The bottom of a frustrated band on an infinite decorated chain of four sites per cell

The operator cᵢ† puts a particle on site i. H is the sum of h over all shifts of the site numbers by multiples of 4. Enclose the lowest one-particle energy E₀ for
  (a) h = (c₁†c₂ − c₁†c₃ + c₁†c₄ − 2c₁†c₆ − c₂†c₄ − c₃†c₄ + c₃†c₇ + h.c.) + 2c₁†c₁ − c₂†c₂ + 2c₄†c₄
  (b) h = (−c₁†c₂ − c₁†c₃ − c₁†c₄ + c₁†c₆ − c₂†c₄ + c₃†c₄ − c₃†c₇ + h.c.) − c₁†c₁ + 2c₂†c₂ − c₃†c₃ − c₄†c₄
  (c) h = (c₁†c₂ + c₁†c₃ + c₁†c₄ + c₁†c₆ + c₂†c₄ − c₃†c₄ + c₃†c₇ + h.c.) + c₁†c₁ + c₂†c₂ + c₄†c₄
  (d) h = (−c₁†c₂ + c₁†c₃ + 2c₁†c₄ − c₁†c₆ − c₂†c₄ + c₃†c₄ − c₃†c₇ + h.c.) + 2c₃†c₃ + 2c₄†c₄

Bounds are rounded outwards (lower ones down, upper ones up). Percentages come from the rounded numbers as printed.

(a) For amplitudes that gain a phase z = exp(ik) per cell, H becomes
  [2, 1 − 2z, −1, 1]
  [1 − 2z⁻¹, −1, 0, −1]
  [−1, 0, z + z⁻¹, −1]
  [1, −1, −1, 2]
Making every hopping negative can only lower E₀, as replacing ψ by |ψ| shows. The least ratio Hψ/ψ of any positive ψ is then a lower bound (Barta). With all hoppings negative and z = 1, (3, 4, 3, 2) goes to (−11, −15, −11, −6), so E₀ ≥ −15/4 = −3.75.

With the true signs, and x = cos k in [−1, 1], the leading minors of H + 3.3 are
  5.3
  4x + 7.19 ≥ 3.19, least at x = −1
  8x² + 27.58x + 21.427 ≥ 1.847, least at x = −1
  50.4x² + 132.174x + 82.2931 ≥ 0.5191, least at x = −1
The last is never negative and the others are positive, so by Sylvester's criterion E₀ ≥ −3.3. But det(H + 3.2) = 49.6x² + 119.536x + 66.6016 is −3.3344 at x = −1, so a level lies below −3.2.

Hence −3.3 ≤ E₀ ≤ −3.2, a gap of 2.5% of the upper bound's depth below the spectrum's mean (at 3/4). Numerically (uncertified) E₀ ≈ −3.2880, so the upper bound has 88% of the slack.

(b) Now H(z) is
  [−1, −1 + z, −1, −1]
  [−1 + z⁻¹, 2, 0, −1]
  [−1, 0, −1 − z − z⁻¹, 1]
  [−1, −1, 1, −1]
With all hoppings negative and z = 1, (6, 3, 8, 5) goes to (−25, −11, −35, −22), so E₀ ≥ −22/5 = −4.4.

With the true signs, the leading minors of H + 3.6 are
  2.6
  2x + 12.56 ≥ 10.56, least at x = −1
  −4x² − 19.92x + 27.056 ≥ 3.136, least at x = 1
  −14.4x² − 30.192x + 45.4656 ≥ 0.8736, least at x = 1
So E₀ ≥ −3.6. But det(H + 3.5) = −14x² − 25.25x + 36.9375 is −2.3125 at x = 1, so a level lies below −3.5.

Hence −3.6 ≤ E₀ ≤ −3.5, a gap of 3.1% of the upper bound's depth below the spectrum's mean (at −1/4). Numerically E₀ ≈ −3.5748, so the upper bound has 75% of the slack.

(c) Now H(z) is
  [1, 1 + z, 1, 1]
  [1 + z⁻¹, 1, 0, 1]
  [1, 0, z + z⁻¹, −1]
  [1, 1, −1, 1]
With all hoppings negative and z = 1, (6, 5, 9, 5) goes to (−18, −12, −29, −15), so E₀ ≥ −29/9 ≥ −3.23.

With the true signs, the leading minors of H + 2.8 are
  3.8
  −2x + 12.44 ≥ 10.44, least at x = 1
  −4x² + 19.28x + 31.032 ≥ 7.752, least at x = −1
  −11.2x² + 71.664x + 85.2016 ≥ 2.3376, least at x = −1
So E₀ ≥ −2.8. But det(H + 2.7) = −10.8x² + 65.126x + 72.4231 is −3.5029 at x = −1, so a level lies below −2.7.

Hence −2.8 ≤ E₀ ≤ −2.7, a gap of 2.9% of the upper bound's depth below the spectrum's mean (at 3/4). Numerically E₀ ≈ −2.7619, so the upper bound has 62% of the slack.

(d) Now H(z) is
  [0, −1 − z, 1, 2]
  [−1 − z⁻¹, 0, 0, −1]
  [1, 0, 2 − z − z⁻¹, 1]
  [2, −1, 1, 2]
With all hoppings negative and z = 1, (9, 7, 5, 6) goes to (−31, −24, −15, −18), so E₀ ≥ −31/9 ≥ −3.45.

With the true signs, the leading minors of H + 2.4 are
  2.4
  −2x + 3.76 ≥ 1.76, least at x = 1
  4x² − 16.32x + 14.144 ≥ 1.824, least at x = 1
  9.6x² − 38.208x + 31.8736 ≥ 3.2656, least at x = 1
So E₀ ≥ −2.4. But det(H + 2.3) = 9.2x² − 33.074x + 23.6021 is −0.2719 at x = 1, so a level lies below −2.3.

Hence −2.4 ≤ E₀ ≤ −2.3, a gap of 3.0% of the upper bound's depth below the spectrum's mean (at 1). Numerically E₀ ≈ −2.3085, so the lower bound has 92% of the slack.